Frustrated O(3) quantum rotors on the hyperkagome lattice

Each site of the infinite hyperkagome lattice (corner-sharing triangles in three dimensions) has a unit vector n with 3 components, whose squared angular momentum L² has levels l(l + 1). A site has 4 neighbours.
H = ½ Σ L_i² + Σ_⟨ij⟩ n_i·n_j.
Bound the ground-state energy per site, e.

Bounds are rounded outwards (lower ones down, upper ones up). Gaps come from the printed bounds.

Write the coupling as −2n·γn, where the matrix γ has −1/4 on bonds. Since (Σ n)² ≥ 0 on each triangle, −1 ≤ γ ≤ 1/2, and dropping L² gives e ≥ −1. Next give each bond the share |γ_ij| of its ends' kinetic energy. Its ground state is rotation invariant, and there it is |γ_ij| times the pendulum L² − 4 cos θ, with cos θ = −n_i·n_j, which is tridiagonal on the zonal harmonics C_l, since cos θ C_l = ((l + 1)C_(l+1) + l C_(l−1))/(2l + 1). Its off-diagonal entries are negative, so putting any positive numbers in place of the C_l bounds it by the least ratio of a row's value to its C_l. Successive ratios C_l/C_(l−1) = 0.427, 0.218, 0.151, 1, 1, … give at least −1.709. The shares add up to ½ per site, so e ≥ −0.855.

Completing a square gives L_i² ≥ div F_i − F_i² for any tangent field F_i. For a matrix B = b(γ), let F_i be the part of (Bn)_i tangent to the sphere, and s = n_i·(Bn)_i. Then L_i² ≥ 2(B_ii − s) + s² − (Bn)_i², and s² − 2s ≥ −1. What is left of H is a quadratic form in unit vectors, which its extreme eigenvalue bounds, so
e ≥ tr b − 1/2 − ½ max(b² + 4γ),
with the trace taken per site and the maximum over −1 ≤ γ ≤ 1/2. Closed walks give tr γ² = 4/4² = 1/4, tr γ³ = −4/4³ = −1/16, tr γ⁴ = 28/4⁴, tr γ⁵ = −60/4⁵ and tr γ⁶ = 260/4⁶, while tr γ = 0.
b = 1.38 − 1.19γ has tr b = 1.38 and b² + 4γ = 1.9044 + 0.7156γ + 1.4161γ² ≤ 2.617, so e ≥ −0.429.
b = 1.51 − 1.44γ − 0.49γ² has tr b = 1.3875 and b² + 4γ = 2.2801 − 0.3488γ + 0.5938γ² + 1.4112γ³ + 0.2401γ⁴ ≤ 2.446, so e ≥ −0.336.
b = 1.53 − 1.39γ − 0.72γ² − 0.32γ³ has tr b = 1.37 and b² + 4γ = 2.3409 − 0.2534γ − 0.2711γ² + 1.0224γ³ + 1.408γ⁴ + 0.4608γ⁵ + 0.1024γ⁶ ≤ 2.379, so e ≥ −0.320.
The spherical model's b = √(2.335 − 4γ) has tr b ≥ 1.3609 by Gauss quadrature, so e ≥ −0.307.

From above, independent rotors with |ψ|² = exp(κ cos θ), about axes that sum to zero on each triangle, have ⟨cos θ⟩ = m(κ) = coth κ − 1/κ and energy ¼κm − m². At κ = 1.5, m = 0.4381 and e ≤ −0.027. Let |ψ|² be the distribution of the directions of Gaussian vectors, each component with covariance R = (2 + 0.79 − 4γ)^(−1/2). Their correlation ρ ≤ −0.182 across bonds gives ⟨n_i·n_j⟩ = (8/(3π))ρ ₂F₁(½, ½; 5/2; ρ²) ≤ −0.155. The kinetic energy is ⅛ of the Fisher information under rotations, which forgetting the lengths can't raise. So it is at most ¾(R_ii (R⁻¹)_ii − 1) ≤ 0.131, and e ≤ 0.131 − 2 × 0.155 ≤ −0.179.

The table collects the lower bounds, by the degree of b. Gaps to −0.179 are relative to the best trial state's |e|, 0.179.
method | e ≥ | gap | seconds
single bonds | −0.855 | 378% | –
degree 1 | −0.429 | 140% | 0.006
degree 2 | −0.336 | 88% | 0.009
degree 3 | −0.320 | 79% | 0.01
degree 5 | −0.309 | 73% | 0.02
degree 8 | −0.307 | 72% | 0.07
square root | −0.307 | 72% | 0.1
So −0.307 ≤ e ≤ −0.179. Second-order perturbation theory gives −(2 × 1)/6 ≈ −0.333, below the proved floor.

With N components, the coupling scaled as N(N − 1), and the better lower bound's gap relative to the size of the upper bound:
N | factor | e ≥ (bonds) | e ≥ (square root) | e ≤ | state | gap
2 | 1/3 | −0.298 | −0.120 | −0.052 | Gaussian | 131%
5 | 10/3 | −2.744 | −0.915 | −0.669 | Gaussian | 37%
9 | 12 | −9.65 | −3.08 | −2.59 | Gaussian | 19%
16 | 40 | −31.76 | −9.89 | −8.99 | Gaussian | 10%
32 | 496/3 | −130.22 | −39.99 | −38.12 | Gaussian | 4.9%